A moment bootstrap for the extended Hubbard model on a chain with four-rings and four sites per cell at n = 1

Spin-½ electrons move on an infinite one-dimensional lattice with sites A, B, C and D in each cell. Each cell's bonds, with the far end's cell offset in brackets, are of two types:
  α: A–C, B–C, A–C(1), B–C(1)
  β: A–D, B–D
Coordination numbers are 3 for A and B, 4 for C, and 2 for D.

  H = Σ_bonds [−t T_ij + V q_i q_j] + Σ_sites (U/2) q_i²,

with T_ij = Σ_σ (c†_iσ c_jσ + h.c.) and q_i = n_i − 1. Here t = 1, V = 3 and U = 2. There is n = 1 electron per site, and e is the ground-state energy per site. Which families of operators raise the lower bound on e most?

Bounds on e are rounded outwards (lower ones down, upper ones up). Gaps and percentages come from the rounded bounds.

For any operators O_a, the matrix ⟨O_a† O_b⟩ is positive semidefinite. The expectation values (moments) of a ground state averaged over the symmetries of H, particle–hole included, obey this. So the least energy of all symmetric moments that do, and that have the given density, is a lower bound, which a sum of squares certifies. Sites are named by position, so B1 is site B of cell 1. The equations of motion
  [c↑(A0), H] = 2(n↓(A0) − ½) c↑(A0) − [c↑(C0) + c↑(D0) + c↑(C1)] + 3 [q(C0) + q(D0) + q(C1)] c↑(A0),
  [c↑(C1), H] = −[c↑(A0) + c↑(B0) + c↑(A1) + c↑(B1)] + 2(n↓(C1) − ½) c↑(C1) + 3 [q(A0) + q(B0) + q(A1) + q(B1)] c↑(C1),
  [c↑(D0), H] = −[c↑(A0) + c↑(B0)] + 2(n↓(D0) − ½) c↑(D0) + 3 [q(A0) + q(B0)] c↑(D0)
suggest which O to try.

Positive density matrices on single bonds, kept throughout, give e ≥ −5.223112. At that optimum the amplitudes g = ⟨c†_i↑ c_j↑⟩ around site C have Σg² = 4 × 0.432² ≈ 0.746, above Pauli's limit ⟨n↑⟩(1 − ⟨n↑⟩) = 0.500 × 0.500 ≈ 0.250. Operators are taken from windows: those of radius 0 to 7, counted in bonds, around the site D0 hold 1, 3, 5, 9, 13, 17, 21 and 25 sites. Taking as O every c_i and c†_i in the largest window gives −4.537791. That optimum has Σg² = 4 × 0.196² ≈ 0.154. The site is empty, spin up, spin down or doubly occupied with probabilities 0.4799, 0.0201, 0.0201 and 0.4799, for which Cauchy–Schwarz allows 0.0201(√0.4799 + √0.4799)² ≈ 0.039, so no state has these moments. Adding b_iσ = (2n_i,−σ − 1)c_iσ gives −4.103738. With windows of radius 0, 1, 2, 3, 5 and 7 this bound is −5.223112, −4.973498, −4.130200, −4.107384, −4.103760 and −4.103738.

Upper bounds come from trial states. Uncorrelated sites, filled at random so as to minimize just the on-site terms, have energy 0. A Hartree–Fock state with no appreciable local spins and about equal densities on equivalent sites gives e ≤ −3.719018. Matrix-product states of bond dimension 16 and 40 give e ≤ −3.719390 and −3.719392. A gap is the distance from a lower bound to −3.719392, relative to the energy 3.719392 gained over the uncorrelated sites.

Each round now tries every remaining family and keeps the best. One-site operators fill the window of radius 4, and the others that of radius 3, which has 10 bonds. Here a pair i, j is a bond; a triple i, j, k is any three connected sites; l is two bonds from i; S is the spin. Adjoints and all spin components are included. The 4-site ρ is the density matrix of the sites A0 B0 C0 D0. A ground state also has ⟨[H, O]⟩ = 0, which is tried for number-conserving O of low degree whose equation needs no new moments. Trials above a size limit were skipped. Each entry is the rise of the rounded lower bound, in percent of the distance 0.384346 from −4.103738 to the upper bound, and 0 stands for anything under 0.05.
family | new moments at first | round 1 | round 2 | round 3
{n_i, n_i², S_i, c†_i c_j} | 120 | 58.8 | 5.5 | 0.5
{c_i c_i, c_i c_j} | 45 | 0 | 0 | 0
q_i c_j | 102 | 81.3 | kept | kept
S_i c_j | 115 | 15.7 | 10.5 | not tried
c†_i c_j c_j | 101 | 10.0 | 5.4 | 0.6
S_i S_j | 33 | 0 | 0 | 0
S_i b_j | 115 | 15.7 | 3.3 | not tried
c†_i c_j c_k | 823 | 4.3 | 17.9 | kept
c_i c_l | 61 | 0 | 0 | 0
q_i c_l | 152 | 5.3 | 11.1 | not tried
S_i c_l | 185 | 24.9 | 2.2 | not tried
S_i S_l | 65 | 0 | 0 | 0
4-site ρ | 256 | 64.3 | 11.5 | 0.5
⟨[H, O]⟩ = 0 | 0 | no equations | 0.8 | 0
Once q_i c_j is in, the gain from c†_i c_j c_k grows from 4.3% to 17.9%. Once q_i c_j is in, the gain from q_i c_l grows from 5.3% to 11.1%. Most of what {n_i, n_i², S_i, c†_i c_j} offered in round 1 is also supplied by q_i c_j. Most of what 4-site ρ offered in round 1 is also supplied by q_i c_j.

In the ladder each row adds to those above it. The last columns are some uncertified means at one optimum. Sums and limits use their unrounded values.
added | moments | largest matrix | seconds for this solve alone | lower bound | gap | q_i² on A and B | T_ij on α | q_i q_j on α | T_ij on β | q_i q_j on β | Σg² | its Cauchy–Schwarz limit
bonds only | 15 | 4 | <0.1 | −5.223112 | 40% | 0.752 | 1.728 | −0.752 | 1.728 | −0.752 | 0.746 | 0.187
c_i | 25 | 25 | <0.1 | −4.537791 | 22% | 0.960 | 0.786 | −0.960 | 0.786 | −0.960 | 0.154 | 0.039
b_i | 67 | 50 | <0.1 | −4.103738 | 10% | 0.900 | 0.555 | −0.900 | 0.794 | −0.900 | 0.077 | 0.090
q_i c_j | 169 | 70 | 0.1 | −3.791268 | 1.9% | 0.957 | 0.316 | −0.929 | 0.473 | −0.939 | 0.025 | 0.040
c†_i c_j c_k | 1087 | 184 | 4 | −3.722611 | 0.087% | 0.969 | 0.244 | −0.944 | 0.386 | −0.948 | 0.015 | 0.028
c†_i c_j c_j | 1278 | 204 | 6 | −3.720339 | 0.025% | 0.967 | 0.240 | −0.945 | 0.382 | −0.948 | 0.014 | 0.029
A spin with four neighbours has Σ_j S_i·S_j ≥ −1.5. In the row 'b_i', site C holds a spin with probability 0.100, which allows −0.150, yet the sum is −0.169. The later rows respect this to 0.01 at that site.

From the bound −3.720339 after round 3, leaving out q_i c_j costs 0.314580; c†_i c_j c_k costs 0.050216; c_i costs 0.023871; c†_i c_j c_j costs 0.002272; b_i costs 0.000888.

Result: −3.720339 ≤ e ≤ −3.719392, a gap of 0.025%.